Charge transfer with six strictly correlated electrons on 11 sites of a square lattice

A finite lattice model has six electrons, at most one per site. The sites are A (0,0), B (1,0), C (2,0), D (0,1), E (1,1), F (2,1), G (1,2), H (2,2), J (3,2), K (1,3), L (1,4):

  A B C
  D E F
    G H J
    K
    L

The Coulomb pair energy 120/r is rounded to w = 120, 85, 60, 54, 42, 40, 38, 33, 30, 29 at squared distances r² = 1, 2, 4, 5, 8, 9, 10, 13, 16, 17. For 0 ≤ x ≤ 0.8 the mean occupations are ρ = A 0.2 + x, B 0.3, C 0.3, D 0.5, E 0.6, F 0.6, G 1 − x, H 0.9, J 1 − x, K 0.2 + x, L 0.4. A plan is a mixture of configurations (lists of occupied sites) with these means, and V(x) is the least mean repulsion of any plan.

The pair energies are
    B   C   D   E   F   G   H   J   K   L
A 120  60 120  85  54  54  42  33  38  29
B     120  85 120  85  60  54  42  40  30
C          54  85 120  54  60  54  38  29
D             120  60  85  54  38  54  38
E                 120 120  85  54  60  40
F                      85 120  85  54  38
G                         120  60 120  60
H                             120  85  54
J                                  54  42
K                                     120

Lower bounds. For a potential u on the sites, let c be the least of repulsion minus summed u over the 462 configurations. Averaging over a plan gives V(x) ≥ c + Σ u_i ρ_i(x), a line of slope u_A + u_K − u_G − u_J. Each u below is optimal at the stated x, and a configuration that attains c is in brackets.
1. At x = 0, u = (34, 94, 73, 126, 267, 236, 295, 290, 128, 132, 0) has c = 1106 − 1122 = −16 (AEFGHL) and Σuρ = 1132.1 − 257x, so V ≥ 1116.1 − 257x.
2. At x = 0.8, u = (104, 117, 38, 127, 203, 152, 193, 190, 43, 128, 0) has c = 1065 − 818 = 247 (ABDFHK) and Σuρ = 776.4 − 4x, so V ≥ 1023.4 − 4x.
3. Lines 1 and 2 cross at x ≈ 0.37, where u = (76, 91, 88, 138, 230, 224, 265, 278, 117, 132, 0) has c = 1086 − 1054 = 32 (ACEGHJ) and Σuρ = 1068.9 − 174x, so V ≥ 1100.9 − 174x.
4. Lines 1 and 3 cross at x ≈ 0.18, where u = (49, 94, 88, 120, 243, 233, 274, 287, 125, 132, 0) has c = 1086 − 1066 = 20 (ACEGHJ) and Σuρ = 1093.7 − 218x, so V ≥ 1113.7 − 218x.
5. Lines 2 and 3 cross at x ≈ 0.46, where u = (64, 79, 37, 126, 219, 173, 214, 227, 65, 132, 0) has c = 953 − 744 = 209 (ACEHJK) and Σuρ = 855.5 − 83x, so V ≥ 1064.5 − 83x.
6. Lines 1 and 4 cross at x ≈ 0.06, where u = (49, 94, 88, 126, 252, 236, 280, 290, 128, 132, 0) has c = 1086 − 1087 = −1 (ACEGHJ) and Σuρ = 1115.6 − 227x, so V ≥ 1114.6 − 227x.
7. Lines 3 and 4 cross at x ≈ 0.29, where u = (49, 94, 88, 116, 235, 229, 270, 283, 125, 132, 0) has c = 1086 − 1050 = 36 (ACEGHJ) and Σuρ = 1076.9 − 214x, so V ≥ 1112.9 − 214x.
8. Lines 2 and 5 cross at x ≈ 0.52, where u = (98, 113, 38, 127, 211, 161, 205, 205, 52, 132, 0) has c = 1131 − 914 = 217 (ABFGHK) and Σuρ = 819.5 − 27x, so V ≥ 1036.5 − 27x.
9. Lines 2 and 8 cross at x ≈ 0.57, where u = (98, 113, 38, 127, 202, 152, 196, 196, 43, 132, 0) has c = 1131 − 887 = 244 (ABFGHK) and Σuρ = 782.6 − 9x, so V ≥ 1026.6 − 9x.
10. Lines 2 and 9 cross at x = 0.64, where u = (98, 113, 38, 127, 199, 152, 193, 196, 43, 132, 0) has c = 1065 − 818 = 247 (ABDFHK) and Σuρ = 777.8 − 6x, so V ≥ 1024.8 − 6x.

Upper bounds. At both ends, and wherever the highest line changes, a plan attains it:
x = 0: 0.3 BDFGHJ + 0.3 CEGHJL + 0.1 AEFGJK + 0.1 AEGHJK + 0.1 DEFGHJ + 0.1 DFGHJL costs 0.3·1153 + 0.3·1037 + 0.1·1076 + 0.1·1130 + 0.1·1326 + 0.1·1059 = 1116.1.
Lines 1 and 6, x = 1.5/30 = 0.05: 0.3 BDFGHJ + 0.25 CEGHJL + 0.1 AEFGJK + 0.1 AEGHJK + 0.1 DFGHJL + 0.05 AEFGHL + 0.05 CDEGHJ + 0.05 DEFHJK costs 0.3·1153 + 0.25·1037 + 0.1·1076 + 0.1·1130 + 0.1·1059 + 0.05·1106 + 0.05·1163 + 0.05·1163 = 1103.25.
Lines 6 and 4, x = 0.9/9 = 0.1: 0.3 BDFGHJ + 0.2 CEGHJL + 0.1 AEFGHL + 0.1 AEFGJK + 0.1 AEGHJK + 0.1 CDEHJK + 0.1 DFGHJL costs 0.3·1153 + 0.2·1037 + 0.1·1106 + 0.1·1076 + 0.1·1130 + 0.1·1015 + 0.1·1059 = 1091.9.
Lines 4 and 7, x = 0.8/4 = 0.2: 0.2 BDFGHL + 0.1 ACEGHJ + 0.1 AEFGJK + 0.1 AEFHJK + 0.1 AEGHJK + 0.1 BDFGHJ + 0.1 CDEHJK + 0.1 CEGHJL + 0.1 DFGHJL costs 0.2·1028 + 0.1·1086 + 0.1·1076 + 0.1·1089 + 0.1·1130 + 0.1·1153 + 0.1·1015 + 0.1·1037 + 0.1·1059 = 1070.1.
Lines 7 and 3, x = 12/40 = 0.3: 0.3 BDFGHL + 0.2 CDEHJK + 0.1 ACEGHJ + 0.1 AEFGJK + 0.1 AEFHJK + 0.1 AEGHJL + 0.1 AFGHJK costs 0.3·1028 + 0.2·1015 + 0.1·1086 + 0.1·1076 + 0.1·1089 + 0.1·998 + 0.1·1124 = 1048.7.
Lines 3 and 5, x = 36.4/91 = 0.4: 0.3 BDFGHL + 0.2 ACEHJK + 0.1 ADFGHL + 0.1 AEFGJK + 0.1 AEFHJK + 0.1 AEGHJK + 0.1 CDEHJK costs 0.3·1028 + 0.2·953 + 0.1·1013 + 0.1·1076 + 0.1·1089 + 0.1·1130 + 0.1·1015 = 1031.3.
Lines 5 and 8, x = 28/56 = 0.5: 0.3 ACEHJK + 0.3 BDFGHL + 0.1 ADEHJK + 0.1 ADFGHK + 0.1 AEFGJK + 0.1 AEFHKL costs 0.3·953 + 0.3·1028 + 0.1·1042 + 0.1·1145 + 0.1·1076 + 0.1·1024 = 1023.
Lines 8 and 9, x = 9.9/18 = 0.55: 0.25 ACEHJK + 0.15 AEFHKL + 0.15 BDFGHL + 0.1 ADEHJK + 0.1 ADFGHL + 0.1 BDFGJK + 0.05 ABFGHK + 0.05 ACEGHK + 0.05 ADEFHK costs 0.25·953 + 0.15·1024 + 0.15·1028 + 0.1·1042 + 0.1·1013 + 0.1·1007 + 0.05·1131 + 0.05·1106 + 0.05·1151 = 1021.65.
Lines 9 and 10, x = 1.8/3 = 0.6: 0.2 ACEHJK + 0.1 ABFGHK + 0.1 ACEHKL + 0.1 ADEFHK + 0.1 ADEHJK + 0.1 ADFGHL + 0.1 AEFHKL + 0.1 BDFGHL + 0.1 BDFGJK costs 0.2·953 + 0.1·1131 + 0.1·910 + 0.1·1151 + 0.1·1042 + 0.1·1013 + 0.1·1024 + 0.1·1028 + 0.1·1007 = 1021.2.
Lines 10 and 2, x = 1.4/2 = 0.7: 0.2 ACEHKL + 0.1 ABDFHK + 0.1 ABFGHK + 0.1 ACEHJK + 0.1 ADEFHK + 0.1 ADEHJK + 0.1 ADFGHL + 0.1 AEFHKL + 0.1 BDFGJK costs 0.2·910 + 0.1·1065 + 0.1·1131 + 0.1·953 + 0.1·1151 + 0.1·1042 + 0.1·1013 + 0.1·1024 + 0.1·1007 = 1020.6.
x = 0.8: 0.3 ACEHKL + 0.2 ABDFHK + 0.1 ABFGHK + 0.1 ADEFHK + 0.1 ADEHJK + 0.1 ADFGJK + 0.1 AEFHKL costs 0.3·910 + 0.2·1065 + 0.1·1131 + 0.1·1151 + 0.1·1042 + 0.1·994 + 0.1·1024 = 1020.2.
Mixing neighbouring plans attains it in between, so V is exact throughout. Its greatest sag below its end-to-end chord is 36.85, and relative to that the largest gap was 41% with 2 lines, 14% with 3 or 4, 3.1% with 5 to 7, 0.96% with 8 and 0.33% with 9.

At a kink two potentials are optimal, so their difference stops a combination of counts n from fluctuating:
x | slope | in every optimal plan
0.05 | −257 → −227 | n(AC) − n(EG) = −1
0.1 | −227 → −218 | 3n(E) + 2n(DG) + n(FHJ) = 7, and also n(DEG) = 2
0.2 | −218 → −214 | 2n(E) + n(DFGH) = 4
0.3 | −214 → −174 | 32n(A) + 27n(D) + 5n(CKL) + 2n(B) − 3n(J) = 34, and also n(AD) = 1
0.4 | −174 → −83 | 51n(KL) + 40n(E) + 39n(ABD) − n(J) = 129, and also n(KL) = 1
0.5 | −83 → −27 | 34n(AB) + n(CD) − 8n(E) − 9n(G) − 12n(F) − 13n(J) − 22n(H) = −8, and also n(AB) = 1
0.55 | −27 → −9 | n(EFGHJ) = 3
0.6 | −9 → −6 | n(EG) = 1
0.7 | −6 → −4 | 3n(A) + 2n(BE) − 2n(K) − 3n(H) = 0
For any bias b between −174 and −83, V(x) − bx is least at x = 0.4.